Weighted clusters for the spin-1 bilinear-biquadratic model on a six-coordinated trigonal net, J = (1, 1), b = −1

Spins 1 sit on an infinite six-coordinated trigonal net. Its 3D cell has three sites (A1 to A3), and A2(−1,−1,0) is A2 shifted by (−1,−1,0) cells. Each cell's nine bonds form two symmetry classes:
class 1, J₁ = 1: A1–A2, A1–A2(−1,−1,0), A1–A3, A1–A3(−1,0,0), A2–A3, A2–A3(0,1,0) (making sheets)
class 2, J₂ = 1: A1–A2(−1,0,1), A1–A3(0,1,−1), A2–A3(1,1,1) (making chains)
H = Σ J [Sᵢ·Sⱼ + b (Sᵢ·Sⱼ)²] counts each bond once, with b = −1 and ħ = 1. Bound the ground-state energy per site, e.

Bounds are rounded outwards (lower ones down, upper ones up). Gaps and percentages come from the printed numbers.

Let c₁, c₂ be the means of ⟨S·S⟩ over each class and q₁, q₂ those of ⟨(S·S)²⟩ over each class. Then e = 2c₁ + c₂ − 2q₁ − q₂. One bond has S·S = −2, −1, 1 at total spin 0, 1, 2, with levels −6, −2, 0. Term by term, e ≥ −3 × 6 = −18.0000.

Any state bounds e from above. These repeat a unit along the given cell vectors, perhaps with commuting or disjoint gates on top, so that interval arithmetic can evaluate them on the infinite lattice.
optimized unit | repeated by | e ≤
six unentangled spins | (1,1,−1) (1,0,0) (0,1,1) | −7 + 10⁻⁶
one 10-site, one 8-site and one 6-site cluster | (1,2,0) (1,0,2) (1,0,−2) | −7.3542
two 9-site clusters joined by five 3-site and one 2-site gate | (1,2,−1) (1,0,1) (0,1,2) | −7.5508

For Anderson's cluster bound, spread one cell's total couplings, 6 for c₁, 3 for c₂, −6 for q₁ and −3 for q₂, over the matching terms in a cluster, to make an operator W. Averaged over its symmetry copies, ⟨W⟩ = 3e in the ground state, so e ≥ λ/3 for its lowest eigenvalue λ. The weights can be tuned, and other terms added with weights that cancel over equivalent places, since neither changes that average. These are six of 45 clusters tried with tuned weights, each the best trade-off of bound and simplicity in its size range, except III, picked as a weaker contrast:
I, a class-1 bond with two of its nine neighbours: A1, A2, A3, A3(0,1,−1)
II, a class-1 bond with three of its nine neighbours: A1, A2, A3, A3(0,1,0), A1(1,0,−1)
III, a class-1 triangle with three of its twelve neighbours: A1, A2, A3, A1(1,0,−1), A3(0,1,−1), A2(−1,−1,−1)
IV, A1 with its six neighbours: A1, A2, A3(−1,0,0), A3, A2(−1,−1,0), A2(−1,0,1), A3(0,1,−1)
V, a class-1 bond with six of its nine neighbours: A1, A2, A3, A3(0,1,0), A1(1,1,0), A2(−1,−1,0), A3(0,1,−1), A3(1,1,1)
VI, A1 with its six neighbours and three further sites: A1, A2, A3(−1,0,0), A2(−1,0,0), A3(0,1,0), A1(0,1,0), A3, A2(−1,−1,0), A2(−1,0,1), A3(0,1,−1)

The table has certified lower bounds on e, with the number of free weights in brackets. The gap is from a row's best bound to the best trial state's energy, relative to 3.5508, that state's depth below the infinite-temperature energy −4.
cluster | sites | bonds by class | equal weights | tuned weights | added pair terms | added four-site terms | gap | seconds
I | 4 | 3+1 | −11.9327 | −10.2899 (4) | none free | none free | 77% | <0.1
II | 5 | 4+1 | −11.3662 | −9.9721 (6) | none free | none free | 68% | <0.1
III | 6 | 3+3 | −10.2302 | none free | none free | none free | 75% | <0.1
IV | 7 | 6+2 | −10.2538 | −8.7252 (4) | none free | none free | 33% | 0.3
V | 8 | 7+2 | −10.6953 | −9.6780 (14) | −9.6643 (26) | −9.6593 (47) | 59% | 7
VI | 10 | 10+2 | −10.5584 | −8.7250 (8) | −8.7177 (18) | not run | 33% | 57
On VI, tuned weights close 61% of the gap from −10.5584 and added pair terms 0.24%. The 7 sites of IV beat the 8 of V by 0.9341.

Number the sites of IV from 1 to 7. Each row's terms share its weight evenly.
for | terms | equal weight | mean in a ground state of that W | tuned weight
c₁ | 1–2, 1–3 | 2 | −0.024 | 1.7
c₁ | 1–4, 1–5 | 2 | −0.024 | 1.7
c₁ | 2–4, 3–5 | 2 | −1.949 | 2.6
c₂ | 1–6, 1–7 | 3 | −1.351 | 3
q₁ | 1–2, 1–3 | −2 | 1.538 | −3.34
q₁ | 1–4, 1–5 | −2 | 1.538 | −3.34
q₁ | 2–4, 3–5 | −2 | 3.949 | 0.68
q₂ | 1–6, 1–7 | −3 | 2.888 | −3
Equal weights let q₁ be 1.538 on 1–4 but 3.949 on the equivalent 2–4. Tuning gives these two terms the weights −1.7 and 0.34, and both means become 2.004 in a mixture of the tuned W's lowest states. For total Sᶻ = 1, 2, 3, 4, 5, W's lowest levels are −26.1781, −26.1781, −26.1781, −26.1698, −26.1247, and no other sector goes below the least of them. With these rounded weights, interval Cholesky factorization proves W ≥ −26.1781, so e ≥ −8.7261. The table's −8.7252 comes from a separate certificate, with the weights tuned to seven decimals.

The best lower bound is the table's entry for VI with added pair terms, whose certificate isn't printed. So −8.7177 ≤ e ≤ −7.5508, which is 0.5508 to 1.7177 below the unentangled state's −7. Diagonalizing 12 sites with periods (2,0,0) (1,2,0) (0,0,1) gives an uncertified −8.0188.
uncertified mean | optimum of cluster VI | best trial state | difference × coefficient in e
c₁ | −0.5516 | −0.4577 | 0.1878
c₂ | −1.1501 | −0.8996 | 0.2505
q₁ | 1.9774 | 1.8742 | 0.2064
q₂ | 2.5097 | 1.9874 | 0.5223
The last column adds up to 1.1670, which differs from cluster VI's gap of 1.1669 owing to rounding.

Retuning cluster IV, without added terms, at other values of b gives these bounds, beside its uncertified means:
b | e ≥ | c₁ | c₂ | q₁ | q₂
−1.75 | −13.6796 | −0.50 | −0.98 | 2.12 | 2.46
−1.5 | −12.0137 | −0.51 | −1.03 | 2.09 | 2.47
−1.25 | −10.3609 | −0.52 | −1.08 | 2.06 | 2.47
−0.75 | −7.1154 | −0.57 | −1.22 | 1.90 | 2.54
−0.5 | −5.5500 | −0.58 | −1.29 | 1.82 | 2.54
0 | −2.5749 | −0.63 | −1.32 | 1.62 | 2.39
Used as a trial state at another b, the original ground state has energy e + (2q₁ + q₂)(b + 1), which can't be below that row's bound. Since e ≤ −7.5508, b = 0 gives 2q₁ + q₂ ≥ (−2.5749 + 7.5508)/1 ≥ 4.975 and b = −1.75 gives 2q₁ + q₂ ≤ (−13.6796 + 7.5508)/(−0.75) ≤ 8.172.